# Bounds from the two-particle reduced Hamiltonian: 8 electrons in 6 orbitals of the acetaldehyde enolate with its C1–C2 bond stretched to 2.30 Å

The acetaldehyde enolate (C₂H₃O⁻, SMILES C=C[O-], with its heavy atoms numbered from the left), with its C1–C2 bond stretched from 1.35 to 2.30 Å. It lies in the xy plane. Bond lengths in Å: C1–H5 1.08. We keep 8 electrons in 6 delocalized RHF/cc-pVDZ orbitals, named by their main parts, and freeze the other 16. Filled in the mean field: 1 = σ(C1–H5), 2 = σ(C1–H5) − σ(C1–C2) − p(O), 3 = σ(C1–C2) − p(O), 4 = pz(C1). Empty: 5 = σ*(C1–C2), 6 = σ*(C1–H5). Only the repulsion integrals that round to at least 30 millihartree in size are kept, and the mean field of the others is included in h.

H = Σ h_pq E_pq + ½ Σ (pq|rs) (E_pq E_rs − δ_qr E_ps), where E_pq = a†_p↑ a_q↑ + a†_p↓ a_q↓. It is defined by these rounded integrals, in units of 10 millihartree, with h_pq = h_qp and (pq|rs) = (qp|rs) = (rs|pq). Any others are zero.
h11 = −286, h22 = −246, h33 = −236, h44 = −235, h55 = −247, h66 = −202, h12 = −8, h13 = 3, h15 = −12, h16 = −18, h23 = 17, h25 = 4, h26 = −7, h35 = −17, h56 = −3
(11|11) = 58, (11|22) = 28, (11|33) = 27, (11|44) = 43, (11|55) = 43, (11|66) = 57, (22|22) = 43, (22|33) = 43, (22|44) = 25, (22|55) = 35, (22|66) = 25, (33|33) = 44, (33|44) = 26, (33|55) = 35, (33|66) = 24, (44|44) = 49, (44|55) = 42, (44|66) = 45, (55|55) = 52, (55|66) = 42, (66|66) = 63
(12|12) = 7, (13|13) = 3, (14|14) = 5, (15|15) = 5, (16|16) = 11, (23|23) = 17, (25|25) = 6, (35|35) = 8, (56|56) = 3
(11|12) = 11, (11|13) = −3, (11|16) = 3, (11|23) = −8, (11|25) = −3, (11|35) = 8, (11|56) = 3, (22|12) = −5, (22|23) = 5, (22|25) = 4, (22|35) = −7, (33|12) = −6, (33|23) = 7, (33|35) = −6, (44|12) = 5, (44|15) = 4, (44|16) = 8, (44|23) = −8, (44|25) = −3, (44|26) = 3, (44|35) = 8, (55|13) = 4, (55|15) = 5, (55|16) = 7, (55|23) = −9, (55|26) = 3, (55|35) = 4, (66|12) = 12, (66|13) = −4, (66|23) = −8, (66|25) = −5, (66|35) = 10
(12|13) = −3, (12|25) = −4, (12|35) = 5, (13|23) = −3, (13|25) = 3, (15|16) = 4, (15|35) = 3, (16|26) = 5, (16|36) = −3, (23|25) = −4, (23|35) = −4, (25|35) = −4

Proved bounds are rounded outwards, and the gaps between them come from the printed numbers. Means, estimates and other approximate numbers below are rounded one at a time, so a list of them can miss its exact total in the last digit, and one that shows as zero may just be small. The bounds and gains that are used to compare choices come from unrounded coefficients, so a proof with rounded ones can differ from them. Choices that are combined are tuned again together, so their gains do not simply add.

The aim is to bound the lowest energy E of 8 electrons from below, with a proof that diagonalizes only a two-particle matrix.

## A trial state

H is small enough to diagonalize numerically, so we use the ground state and its energy to choose a short trial state, allowing up to nine configurations and 36 determinants in all. For an upper bound, mix these configurations, where |2↑↓220⟩ means a†_1↑ a†_1↓ a†_2↑ a†_3↓ a†_4↑ a†_4↓ a†_5↑ a†_5↓ acting on the vacuum, and so on:
φ1 = |222200⟩
φ2 = |022202⟩
φ3 = |220220⟩
φ4 = |2↑↓220⟩ − |2↓↑220⟩
φ5 = |202220⟩
φ6 = |↑↓2202⟩ − |↓↑2202⟩
φ7 = |0222↑↓⟩ − |0222↓↑⟩
φ8 = |↑2↓220⟩ − |↓2↑220⟩
φ9 = |22↑2↓0⟩ − |22↓2↑0⟩
The determinant |222200⟩ has the energy −2·286 − 2·246 − 2·236 − 2·235 + 58 + 43 + 44 + 49 + 4·28 + 4·27 + 4·43 + 4·43 + 4·25 + 4·26 − 2·7 − 2·3 − 2·5 − 2·17 = −1108. By the Slater–Condon rules, the lower triangle of ⟨φi|H + 1108|φj⟩ is
φ1: 0
φ2: 11, 187
φ3: 8, 0, 100
φ4: 8, 0, −42, 258
φ5: 6, 0, 17, −38, 125
φ6: −10, 14, 0, 0, 0, 410
φ7: 8, −6, 0, 0, 0, 0, 292
φ8: −6, 0, 10, −16, 0, 0, 0, 188
φ9: −2, 0, 18, −8, 8, 0, 0, −10, 90
Take ψ = 100 φ1 − 6 φ2 − 10 φ3 − 5 φ4 − 5 φ5 + 3 φ6 − 3 φ7 + 3 φ8 + 4 φ9. Then ⟨ψ|H + 1108|ψ⟩ = −30363 and ⟨ψ|ψ⟩ = 10297, so E ≤ −1108 − 30363/10297 ≤ −1110.94.

## Putting every pair in the lowest pair state

Each of N particles belongs to N − 1 pairs, so H is the sum over all pairs of M/(N − 1), where M = h(1) + h(2) + (N − 1) v(1, 2) is Coleman's reduced Hamiltonian for two particles, and v is the repulsion. If M's lowest eigenvalue is m, then M − m is a sum of projectors on pair states, each of which contributes the square of an operator that removes a pair. There are N(N − 1)/2 pairs, so E ≥ N m/2.

Write s12 for the singlet pair state of orbitals 1 and 2, t12 for their triplets, and so on. The diagonal of M is 2 h_pp + (N − 1)(pp|pp) for s_pp, and h_pp + h_qq + (N − 1)((pp|qq) ± (pq|pq)) for s_pq and t_pq. All eigenvalues below include the off-diagonal elements too, and were bounded in exact arithmetic.

With N = 8 electrons, the diagonal is
s11 −166, s12 −287, s13 −312, s14 −185, s15 −197, s16 −12, s22 −191, s23 −62, s24 −306, s25 −206, s26 −273, s33 −164, s34 −289, s35 −182, s36 −270, s44 −127, s45 −188, s46 −122, s55 −130, s56 −134, s66 37
t12 −385, t13 −354, t14 −255, t15 −267, t16 −166, t23 −300, t24 −306, t25 −290, t26 −273, t34 −289, t35 −294, t36 −270, t45 −188, t46 −122, t56 −176
Its lowest singlet and triplet eigenvalues are at least −399.57 and −403.83, so E ≥ −4·403.83 = −1615.32.

The same can be done with the 4 holes. The completely filled state has the energy −565. Holes repel each other as electrons do, and their one-particle matrix is minus the Fock matrix of that state, h′_pq = −h_pq − Σ_r (2 (pq|rr) − (pr|rq)):
h′11 = −137, h′22 = −79, h′33 = −90, h′44 = −171, h′55 = −177, h′66 = −233, h′12 = −18, h′15 = −5, h′16 = −15, h′23 = 30, h′25 = 10, h′26 = −5, h′35 = −23, h′56 = 1

With N = 4 holes, the diagonal is
s11 −100, s12 −111, s13 −137, s14 −164, s15 −170, s16 −166, s22 −29, s23 11, s24 −175, s25 −133, s26 −237, s33 −48, s34 −183, s35 −138, s36 −251, s44 −195, s45 −222, s46 −269, s55 −198, s56 −275, s66 −277
t12 −153, t13 −155, t14 −194, t15 −200, t16 −232, t23 −91, t24 −175, t25 −169, t26 −237, t34 −183, t35 −186, t36 −251, t45 −222, t46 −269, t56 −293
Its lowest singlet and triplet eigenvalues are at least −289.89 and −295.65, so E ≥ −565 − 2·295.65 = −1156.3.

Holes do better, so go on with holes. The bound is still about 45.4 below the upper bound.

## Limits on how the pairs can be distributed

From now on let s12 and t12 also stand for the mean numbers of hole pairs in those states, and n1 for the mean number of holes in orbital 1. Counting pairs gives 3 n1 = 2 s11 + Σ_q (s1q + t1q), over q ≠ 1. The bound lets all 6 pairs sit in one state, which fermions can't do. None of these quantities can be negative:
- 3 − Σ s, summed over all singlet states, which is half the excess of the total spin squared over its least value.
- 1 − n_p + s_pp, 2 − n_p − n_q + 2 s_pq and 6 − 3 n_p − 3 n_q + 2 t_pq, from squaring the operators that add a pair of holes (the D condition).
- n_p − 2 s_pp, n_p + s_pq − t_pq and 3 n_p − 3 s_pq − t_pq, from squaring the operators that flip a spin in p, or move a particle from p to q without or with a spin matrix (the G condition).
Subtracting any positive multiples of them from H only lowers it, and changes only the diagonal of M and a constant. Subtracting x s_pq or x t_pq lowers that element by 3x, and subtracting x n_p lowers each element by x for each of its particles in p.

Optimizing all 103 quantities together shows that they could raise the bound to about −1126.61 (computed, not proved), and we look for a short proof that comes close to that. We add a few quantities at a time, and stop when the rest would close little of the gap to the upper bound.

## Round 1

The bound so far would be reached by about these numbers of pairs, after sharing out any under 0.1 among the rest:
t36 = 0.17, t56 = 5.83
They imply n ≈ (0.00, 0.00, 0.06, 0.00, 1.94, 2.00), against (0.01, 0.01, 0.03, 0.00, 1.96, 1.99) in ψ. By itself a quantity can help only if it is negative for these numbers, and it can be used most heavily if it is nearly zero in ψ. Each table has a selection of the quantities not yet subtracted. Of those that are clearly negative, it has up to seven that are most negative compared with their effect on M, and any with Σ s. Of those that are clearly positive, it has the one that is smallest in ψ. The last column is what each quantity would add alone, with the best multiples (computed, not proved).

| quantity | for these numbers | in ψ | gain |
| --- | --- | --- | --- |
| 3 − Σ s | 3.00 | 0.00 | 0.0 |
| 1 − n5 + s55 | −0.94 | 0.02 | 5.5 |
| 1 − n6 + s66 | −1.00 | 0.01 | 3.1 |
| 2 − n3 − n6 + 2 s36 | −0.06 | 0.01 | 0.2 |
| n3 + s36 − t36 | −0.11 | 0.00 | 0.6 |
| 2 − n5 − n6 + 2 s56 | −1.94 | 0.00 | 5.1 |
| n5 + s56 − t56 | −3.89 | 0.01 | 9.6 |
| n6 + s56 − t56 | −3.83 | 0.04 | 5.7 |

Optimizing these together, and leaving out those that add little, leads us to subtract
6(3 − Σ s) + 16.4(1 − n5 + s55) + 2.7(2 − n3 − n6 + 2 s36) + 5.8(n5 + s56 − t56)

This leaves the constant 39.8 to pay, and the diagonal of M becomes
s11 −82, s12 −93, s13 −116.3, s14 −146, s15 −141.4, s16 −145.3, s22 −11, s23 31.7, s24 −157, s25 −104.4, s26 −216.3, s33 −24.6, s34 −162.3, s35 −106.7, s36 −243.8, s44 −177, s45 −193.4, s46 −248.3, s55 −208, s56 −261.1, s66 −253.6
t12 −153, t13 −152.3, t14 −194, t15 −189.4, t16 −229.3, t23 −88.3, t24 −175, t25 −158.4, t26 −234.3, t34 −180.3, t35 −172.7, t36 −245.6, t45 −211.4, t46 −266.3, t56 −262.3
Its lowest singlet and triplet eigenvalues are at least −267.61 and −267.61, so E ≥ −565 − 2·267.61 − 39.8 = −1140.02.

## Round 2

The bound so far would be reached by about these numbers of pairs, after sharing out any under 0.1 among the rest:
s36 = 0.35, s56 = 1.04, s66 = 1.5, t26 = 0.11, t36 = 0.37, t46 = 0.51, t56 = 2.12
They imply n ≈ (0.00, 0.04, 0.24, 0.17, 1.05, 2.50).

| quantity | for these numbers | in ψ | gain |
| --- | --- | --- | --- |
| n4 − 2 s44 | 0.17 | 0.00 | 0.0 |
| 6 − 3 n1 − 3 n6 + 2 t16 | −1.50 | 0.01 | 8.7 |
| 2 − n2 − n6 + 2 s26 | −0.54 | 0.01 | 0.9 |
| 6 − 3 n2 − 3 n6 + 2 t26 | −1.39 | 0.03 | 6.2 |
| 6 − 3 n3 − 3 n6 + 2 t36 | −1.48 | 0.04 | 4.0 |
| 2 − n4 − n6 + 2 s46 | −0.67 | 0.01 | 1.7 |
| 6 − 3 n4 − 3 n6 + 2 t46 | −0.99 | 0.04 | 2.2 |
| 3 n5 − 3 s56 − t56 | −2.08 | 0.03 | 11.2 |

Optimizing these together with the ones subtracted earlier, and leaving out those that add little, leads us to subtract, in all,
4.4(6 − 3 n1 − 3 n6 + 2 t16) + 8.1(n5 + s56 − t56) + 5.4(3 n5 − 3 s56 − t56)

This leaves the constant 26.4 to pay, and the diagonal of M becomes
s11 −73.6, s12 −97.8, s13 −123.8, s14 −150.8, s15 −181.1, s16 −139.6, s22 −29, s23 11, s24 −175, s25 −157.3, s26 −223.8, s33 −48, s34 −183, s35 −162.3, s36 −237.8, s44 −195, s45 −246.3, s46 −255.8, s55 −246.6, s56 −261.8, s66 −250.6
t12 −139.8, t13 −141.8, t14 −180.8, t15 −211.1, t16 −232, t23 −91, t24 −175, t25 −193.3, t26 −223.8, t34 −183, t35 −210.3, t36 −237.8, t45 −246.3, t46 −255.8, t56 −263.6
Its lowest singlet and triplet eigenvalues are at least −267.99 and −267.92, so E ≥ −565 − 2·267.99 − 26.4 = −1127.38.

## Where the slack is

As we saw, all the quantities together give about −1126.61. They only change the diagonal of M. The full D, Q and G conditions, whose squares also mix different orbitals, would give about −1111.70 with the same limit on the spin (both computed, not proved).

The lower bound is at most 16.44 below the upper bound. Evaluating each nonnegative part in ψ shows where that slack lies.

| part | slack |
| --- | --- |
| 4.4(6 − 3 n1 − 3 n6 + 2 t16) | 0.02 |
| 8.1(n5 + s56 − t56) | 0.11 |
| 5.4(3 n5 − 3 s56 − t56) | 0.17 |
| the pairs above the lowest eigenvalue of M | 16.13 |
| rounding of the total and of the rows above | 0.01 |

## Result

So −1127.38 ≤ E ≤ −1110.94 is proved for this Hamiltonian. The window is 16.44 wide (about 164 millihartree). Diagonalizing in floating point gives E ≈ −1111.42, which isn't part of the proof.

# The same method for 8 electrons in 6 orbitals of the acetaldehyde enolate with its C1–C2 bond stretched to 3.45 Å

The acetaldehyde enolate (C₂H₃O⁻, SMILES C=C[O-], with its heavy atoms numbered from the left), with its C1–C2 bond stretched from 1.35 to 3.45 Å. It lies in the xy plane. Bond lengths in Å: C1–H5 1.08. We keep 8 electrons in 6 delocalized RHF/cc-pVDZ orbitals, named by their main parts, and freeze the other 16. Filled in the mean field: 1 = σ(C1–H5), 2 = sp(C2) + p(O), 3 = sp(C2) − p(O), 4 = pz(C1). Empty: 5 = p(C1), 6 = σ*(C1–H5). Only the repulsion integrals that round to at least 20 millihartree in size are kept, and the mean field of the others is included in h.

H = Σ h_pq E_pq + ½ Σ (pq|rs) (E_pq E_rs − δ_qr E_ps), where E_pq = a†_p↑ a_q↑ + a†_p↓ a_q↓. It is defined by these rounded integrals, in units of 10 millihartree, with h_pq = h_qp and (pq|rs) = (qp|rs) = (rs|pq). Any others are zero.
h11 = −272, h22 = −214, h33 = −203, h44 = −218, h55 = −229, h66 = −180, h13 = 2, h15 = −6, h16 = −18, h23 = −5, h25 = −3, h35 = −12
(11|11) = 68, (11|22) = 14, (11|33) = 17, (11|44) = 47, (11|55) = 46, (11|66) = 62, (22|22) = 52, (22|33) = 45, (22|44) = 14, (22|55) = 20, (22|66) = 13, (33|33) = 43, (33|44) = 18, (33|55) = 25, (33|66) = 17, (44|44) = 52, (44|55) = 46, (44|66) = 46, (55|55) = 53, (55|66) = 45, (66|66) = 63
(14|14) = 5, (15|15) = 6, (16|16) = 14, (23|23) = 17, (25|25) = 2, (35|35) = 6, (45|45) = 3, (46|46) = 2, (56|56) = 4
(11|13) = −2, (11|15) = −2, (11|16) = 2, (11|23) = 3, (11|25) = 2, (11|35) = 9, (11|56) = 4, (22|23) = −8, (22|35) = −10, (33|15) = 2, (33|25) = −2, (33|35) = −8, (44|15) = 2, (44|16) = 9, (44|23) = 3, (44|25) = 2, (44|35) = 9, (44|56) = −2, (55|15) = 5, (55|16) = 9, (55|23) = 5, (55|35) = 9, (66|13) = −2, (66|15) = −3, (66|23) = 3, (66|25) = 2, (66|35) = 9, (66|56) = 2
(13|15) = 2, (14|46) = 3, (15|16) = 4, (16|35) = 2, (16|56) = −3, (23|25) = −5, (25|35) = 2

The aim is to bound the lowest energy E of 8 electrons from below, with a proof that diagonalizes only a two-particle matrix.

## A trial state

H is small enough to diagonalize numerically, so we use the ground state and its energy to choose a short trial state, allowing up to nine configurations and 36 determinants in all. For an upper bound, mix these configurations, where |222↑↑0⟩ means a†_1↑ a†_1↓ a†_2↑ a†_2↓ a†_3↑ a†_3↓ a†_4↑ a†_5↑ acting on the vacuum, and so on:
φ1 = |222↑↑0⟩
φ2 = |022↑↑2⟩
φ3 = |↑22↑20⟩
φ4 = |↑22↑↑↓⟩ − 2|↑22↓↑↑⟩ + |↓22↑↑↑⟩
φ5 = |222↑0↑⟩
φ6 = |022↑2↑⟩
φ7 = |↑22↑02⟩
The determinant |222↑↑0⟩ has the energy −2·272 − 2·214 − 2·203 − 218 − 229 + 68 + 52 + 43 + 4·14 + 4·17 + 2·47 + 2·46 + 4·45 + 2·14 + 2·20 + 2·18 + 2·25 + 46 − 5 − 6 − 2·17 − 2 − 6 − 3 = −1028. By the Slater–Condon rules, the lower triangle of ⟨φi|H + 1028|φj⟩ is
φ1: 0
φ2: 14, 176
φ3: 3, −3, 47
φ4: 9, −9, −2, 457
φ5: 2, −4, 0, −5, 52
φ6: −4, 0, −6, 5, 6, 139
φ7: −3, 3, 4, 4, −7, 0, 136
Take ψ = 50 φ1 − 4 φ2 − 3 φ3 − φ4 − 2 φ5 + φ6 + φ7. Then ⟨ψ|H + 1028|ψ⟩ = −4587 and ⟨ψ|ψ⟩ = 2537, so E ≤ −1028 − 4587/2537 ≤ −1029.80.

## Putting every pair in the lowest pair state

All eigenvalues below include the off-diagonal elements too, and were bounded in exact arithmetic.

With N = 8 electrons, the diagonal is
s11 −68, s12 −388, s13 −356, s14 −126, s15 −137, s16 80, s22 −64, s23 17, s24 −334, s25 −289, s26 −303, s33 −105, s34 −295, s35 −215, s36 −264, s44 −72, s45 −104, s46 −62, s55 −87, s56 −66, s66 81
t12 −388, t13 −356, t14 −196, t15 −221, t16 −116, t23 −221, t24 −334, t25 −317, t26 −303, t34 −295, t35 −299, t36 −264, t45 −146, t46 −90, t56 −122
Its lowest singlet and triplet eigenvalues are at least −400.38 and −398.97, so E ≥ −4·400.38 = −1601.52.

The same can be done with the 4 holes. The completely filled state has the energy −519. Holes repel each other as electrons do, and their one-particle matrix is minus the Fock matrix of that state, h′_pq = −h_pq − Σ_r (2 (pq|rr) − (pr|rq)):
h′11 = −143, h′22 = −31, h′33 = −61, h′44 = −166, h′55 = −167, h′66 = −229, h′13 = 4, h′15 = −2, h′16 = −17, h′23 = −13, h′25 = −5, h′35 = −26, h′56 = −2

With N = 4 holes, the diagonal is
s11 −82, s12 −132, s13 −153, s14 −153, s15 −154, s16 −144, s22 94, s23 94, s24 −155, s25 −132, s26 −221, s33 7, s34 −173, s35 −135, s36 −239, s44 −176, s45 −186, s46 −251, s55 −175, s56 −249, s66 −269
t12 −132, t13 −153, t14 −183, t15 −190, t16 −228, t23 −8, t24 −155, t25 −144, t26 −221, t34 −173, t35 −171, t36 −239, t45 −204, t46 −263, t56 −273
Its lowest singlet and triplet eigenvalues are at least −282.48 and −274.71, so E ≥ −519 − 2·282.48 = −1083.96.

Holes do better, so go on with holes. The bound is still about 54.2 below the upper bound.

## Limits on how the pairs can be distributed

From now on let s12 and t12 also stand for the mean numbers of hole pairs in those states, and n1 for the mean number of holes in orbital 1. Counting pairs gives 3 n1 = 2 s11 + Σ_q (s1q + t1q), over q ≠ 1. None of these quantities can be negative:
- 3 − Σ s, summed over all singlet states, which is half the excess of the total spin squared over its least value.
- 1 − n_p + s_pp, 2 − n_p − n_q + 2 s_pq and 6 − 3 n_p − 3 n_q + 2 t_pq, from squaring the operators that add a pair of holes (the D condition).
- n_p − 2 s_pp, n_p + s_pq − t_pq and 3 n_p − 3 s_pq − t_pq, from squaring the operators that flip a spin in p, or move a particle from p to q without or with a spin matrix (the G condition).
Subtracting x s_pq or x t_pq lowers that element by 3x, and subtracting x n_p lowers each element by x for each of its particles in p.

Optimizing all 103 quantities together shows that they could raise the bound to about −1045.31 (computed, not proved), and we look for a short proof that comes close to that.

## Round 1

The bound so far would be reached by about these numbers of pairs, after sharing out any under 0.1 among the rest:
s11 = 0.19, s16 = 0.11, s66 = 5.7
They imply n ≈ (0.16, 0.00, 0.00, 0.00, 0.00, 3.84), against (0.02, 0.00, 0.00, 1.00, 1.00, 1.98) in ψ. That puts more than two holes in orbital 6. The last column is what each quantity would add alone, with the best multiples (computed, not proved).

| quantity | for these numbers | in ψ | gain |
| --- | --- | --- | --- |
| 3 − Σ s | −3.00 | 1.00 | 7.8 |
| 1 − n4 + s44 | 1.00 | 0.00 | 0.0 |
| n6 − 2 s66 | −7.56 | 0.00 | 12.3 |
| 6 − 3 n1 − 3 n6 + 2 t16 | −6.00 | 0.01 | 15.5 |
| 6 − 3 n2 − 3 n6 + 2 t26 | −5.51 | 0.05 | 15.2 |
| 6 − 3 n3 − 3 n6 + 2 t36 | −5.51 | 0.05 | 15.2 |
| 6 − 3 n4 − 3 n6 + 2 t46 | −5.51 | 0.03 | 15.2 |
| 6 − 3 n5 − 3 n6 + 2 t56 | −5.51 | 0.02 | 7.5 |

Optimizing these together, and leaving out those that add little, leads us to subtract
2.7(6 − 3 n1 − 3 n6 + 2 t16)

This leaves the constant 16.2 to pay, and the diagonal of M becomes
s11 −65.8, s12 −123.9, s13 −144.9, s14 −144.9, s15 −145.9, s16 −127.8, s22 94, s23 94, s24 −155, s25 −132, s26 −212.9, s33 7, s34 −173, s35 −135, s36 −230.9, s44 −176, s45 −186, s46 −242.9, s55 −175, s56 −240.9, s66 −252.8
t12 −123.9, t13 −144.9, t14 −174.9, t15 −181.9, t16 −228, t23 −8, t24 −155, t25 −144, t26 −212.9, t34 −173, t35 −171, t36 −230.9, t45 −204, t46 −254.9, t56 −264.9
Its lowest singlet and triplet eigenvalues are at least −266.53 and −266.63, so E ≥ −519 − 2·266.63 − 16.2 = −1068.46.

## Round 2

The bound so far would be reached by about these numbers of pairs, after sharing out any under 0.1 among the rest:
t56 = 6
They imply n ≈ (0.00, 0.00, 0.00, 0.00, 2.00, 2.00).

| quantity | for these numbers | in ψ | gain |
| --- | --- | --- | --- |
| 1 − n4 + s44 | 1.00 | 0.00 | 0.0 |
| 1 − n5 + s55 | −1.00 | 0.00 | 10.2 |
| 1 − n6 + s66 | −1.00 | 0.01 | 15.0 |
| 2 − n5 − n6 + 2 s56 | −2.00 | 0.01 | 6.2 |
| n5 + s56 − t56 | −4.00 | 0.01 | 12.2 |
| n6 + s56 − t56 | −4.00 | 0.99 | 12.1 |

Optimizing these together with the ones subtracted earlier, and leaving out those that add little, leads us to subtract, in all,
11.4(1 − n6 + s66) + 13(6 − 3 n1 − 3 n6 + 2 t16) + 2.9(n5 + s56 − t56)

This leaves the constant 89.4 to pay, and the diagonal of M becomes
s11 −4, s12 −93, s13 −114, s14 −114, s15 −117.9, s16 −54.6, s22 94, s23 94, s24 −155, s25 −134.9, s26 −170.6, s33 7, s34 −173, s35 −137.9, s36 −188.6, s44 −176, s45 −188.9, s46 −200.6, s55 −180.8, s56 −210.2, s66 −202.4
t12 −93, t13 −114, t14 −144, t15 −153.9, t16 −216.6, t23 −8, t24 −155, t25 −146.9, t26 −170.6, t34 −173, t35 −173.9, t36 −188.6, t45 −206.9, t46 −212.6, t56 −216.8
Its lowest singlet and triplet eigenvalues are at least −220.25 and −220.26, so E ≥ −519 − 2·220.26 − 89.4 = −1048.92.

## Round 3

The bound so far would be reached by about these numbers of pairs, after sharing out any under 0.1 among the rest:
s15 = 0.11, s55 = 0.32, s56 = 0.99, s66 = 1.26, t16 = 0.93, t56 = 2.39
They imply n ≈ (0.35, 0.00, 0.00, 0.00, 1.38, 2.28).

| quantity | for these numbers | in ψ | gain |
| --- | --- | --- | --- |
| 1 − n4 + s44 | 1.00 | 0.00 | 0.0 |
| 2 − n1 − n6 + 2 s16 | −0.62 | 0.00 | 2.0 |
| n1 + s16 − t16 | −0.58 | 0.01 | 1.4 |
| 2 − n2 − n6 + 2 s26 | −0.28 | 0.02 | 1.0 |
| 6 − 3 n2 − 3 n6 + 2 t26 | −0.83 | 0.05 | 1.0 |
| 6 − 3 n3 − 3 n6 + 2 t36 | −0.83 | 0.05 | 1.1 |
| 6 − 3 n4 − 3 n6 + 2 t46 | −0.83 | 0.03 | 0.6 |
| 3 n5 − 3 s56 − t56 | −1.23 | 0.03 | 1.4 |

Optimizing these together with the ones subtracted earlier, and leaving out those that add little, leads us to subtract, in all,
12.5(1 − n6 + s66) + 14.9(2 − n1 − n6 + 2 s16) + 9(6 − 3 n1 − 3 n6 + 2 t16) + 2.5(n5 + s56 − t56)

This leaves the constant 96.3 to pay, and the diagonal of M becomes
s11 1.8, s12 −90.1, s13 −111.1, s14 −111.1, s15 −114.6, s16 −137.1, s22 94, s23 94, s24 −155, s25 −134.5, s26 −166.6, s33 7, s34 −173, s35 −137.5, s36 −184.6, s44 −176, s45 −188.5, s46 −196.6, s55 −180, s56 −204.6, s66 −197.7
t12 −90.1, t13 −111.1, t14 −141.1, t15 −150.6, t16 −185.7, t23 −8, t24 −155, t25 −146.5, t26 −166.6, t34 −173, t35 −173.5, t36 −184.6, t45 −206.5, t46 −208.6, t56 −213.6
Its lowest singlet and triplet eigenvalues are at least −215.84 and −215.82, so E ≥ −519 − 2·215.84 − 96.3 = −1046.98.

## Where the slack is

As we saw, all the quantities together give about −1045.31. They only change the diagonal of M. The full D, Q and G conditions, whose squares also mix different orbitals, would give about −1030.28 with the same limit on the spin (both computed, not proved).

The lower bound is at most 17.18 below the upper bound.

| part | slack |
| --- | --- |
| 12.5(1 − n6 + s66) | 0.08 |
| 14.9(2 − n1 − n6 + 2 s16) | 0.03 |
| 9(6 − 3 n1 − 3 n6 + 2 t16) | 0.10 |
| 2.5(n5 + s56 − t56) | 0.02 |
| the pairs above the lowest eigenvalue of M | 16.94 |
| rounding of the total and of the rows above | 0.01 |

## Result

So −1046.98 ≤ E ≤ −1029.80 is proved for this Hamiltonian. The window is 17.18 wide (about 172 millihartree). Diagonalizing in floating point gives E ≈ −1029.97, which isn't part of the proof.